Temple's bound by hand for the lowest S level of charges −2, −3, +10 with masses 5, 1, ∞

Particles 1, 2 and 3 have charges −2, −3, +10 and masses 5, 1, ∞, and move in continuous space. With ħ = 1,
H = p₁²/10 + p₂²/2 − 20/r₁ − 30/r₂ + 6/r₁₂,
where r₁ and r₂ are measured from particle 3.
The S sector has L = 0 and even parity. Its continuum starts at E∞ = −1000, the 1s energy of the pair (1, 3). Enclose its lowest level E₁ with a single exponential, relative to the binding energy B = E∞ − E₁.

Bounds are rounded outwards (lower ones down, upper ones up). Gaps and the final percentages come from the printed numbers.

The next level. Removing the positive term 6/r₁₂ lowers the first levels to −1450 (1s1s) and −1112.5 (1s2s), so, rounding down, E₂ ≥ −1113. With no level in between, (H − E₁)(H + 1113) ≥ 0, which is Temple's E₁ ≥ ⟨H⟩ − σ²/(−1113 − ⟨H⟩) for a state with ⟨H⟩ < −1113 and variance σ².

An uncorrelated function. Take φ = exp(−100r₁ − 26.5r₂), with θᵢ the angle at particle i:
Hφ/φ = −1351.125 − 3.5/r₂ + 6/r₁₂.
Here ⟨1/r₂⟩ = 26.5 and ⟨1/r₁₂⟩ ≈ 24.418, so ⟨H⟩ ≈ −1351.125 − 92.750 + 146.508 = −1297.367, which rounds up to −1297.36. Also ⟨1/r₁₂²⟩ ≈ 1086.9, ⟨1/r₂²⟩ = 1404.5 and ⟨1/(r₂r₁₂)⟩ ≈ 993.98. The covariances of 1/r₂ and 1/r₁₂ are
[702, 347; 347, 491].
Weighted by the coefficients in Hφ/φ, the diagonal gives 8600 + 17676 and the cross terms −14574, so σ² ≈ 11700. Subtracting 11700/184.36 gives −1360.9 ≤ E₁ ≤ −1297.36.

A correlated function. Take φ = exp(−100r₁ − 29.5r₂ + 3.65r₁₂):
Hφ/φ = −1443.1185 − 0.5/r₂ + 1.62/r₁₂ + 73 cos θ₁ + 107.675 cos θ₂.
Here ⟨1/r₂⟩ ≈ 26.1279, ⟨1/r₁₂⟩ ≈ 23.6043, ⟨cos θ₁⟩ ≈ 0.272543 and ⟨cos θ₂⟩ ≈ 0.923874, so ⟨H⟩ ≈ −1443.1185 − 13.0640 + 38.2390 + 19.8956 + 99.4781 = −1298.5698, which rounds up to −1298.569. The covariances of 1/r₂, 1/r₁₂, cos θ₁ and cos θ₂ are
[700.7, 333.1, 3.331, −2.475; 333.1, 447.6, −0.5476, −1.856; 3.331, −0.5476, 0.3108, −0.01856; −2.475, −1.856, −0.01856, 0.03217].
Weighted by the coefficients in Hφ/φ, the diagonal gives 175 + 1175 + 1656 + 373 and the cross terms −1585, so σ² ≈ 1794. Subtracting 1794/185.569 gives −1308.24 ≤ E₁ ≤ −1298.569.

For scale, a separate calculation with 91 Hylleraas terms gives −1299.6115 ≤ E₁ ≤ −1299.6081, whose upper end gives B ≈ 300. These are several choices of exp(−αr₁ − βr₂ + γr₁₂), some tuned on a coarse grid:
choice | α, β, γ | E₁ ≤ | σ² | E₁ ≥ | gap/B
hydrogenic | 100, 30, 0 | −1286.95 | 21440 | −1411 | 0.41
tuned for ⟨H⟩ at γ = 0 | 99, 25, 0 | −1298.36 | 12770 | −1367.3 | 0.23
tuned for Temple at γ = 0 | 100, 26.5, 0 | −1297.36 | 11700 | −1360.9 | 0.21
tuned for ⟨H⟩ | 99.5, 27, 2.05 | −1299.24 | 4170 | −1321.7 | 0.075
tuned for Temple | 100, 29.5, 3.65 | −1298.569 | 1794 | −1308.24 | 0.032
exact cusps | 100, 30, 5 | −1298.06 | 3252 | −1315.64 | 0.059

One more term, ψ = (1 + t f) exp(−100r₁ − 29.5r₂ + 3.65r₁₂), with t chosen for the lower bound:
f | t | E₁ ≤ | σ² | E₁ ≥ | gap/B
r₁₂² | −7.7 | −1297.45 | 1661 | −1306.46 | 0.030
r₁r₂ cos θ₃ | 32 | −1299.05 | 825 | −1303.49 | 0.015
r₂² | 10 | −1298.90 | 1612 | −1307.58 | 0.029
The table leaves out f = r₁₂, (r₁ − r₂)², r₁r₂, r₁, r₂ and (r₁₂ − r₂), each of which removes under 3% of the lower bound's error. For f = r₁r₂ cos θ₃, in Lehmann's form, E₁ ≥ −1113 + ‖(H + 1113)ψ‖²/⟨ψ|H + 1113|ψ⟩ ≈ −1113 − (36230 − 50.976t + 0.74893t²)/(185.57 + 0.019177t − 5.1192e-4t²), which at t = 32 is at least −1303.49.

Measured from −1299.6081, that function's upper bound is 0.19% of B higher and its lower bound 1.3% lower, against 50% without repulsion.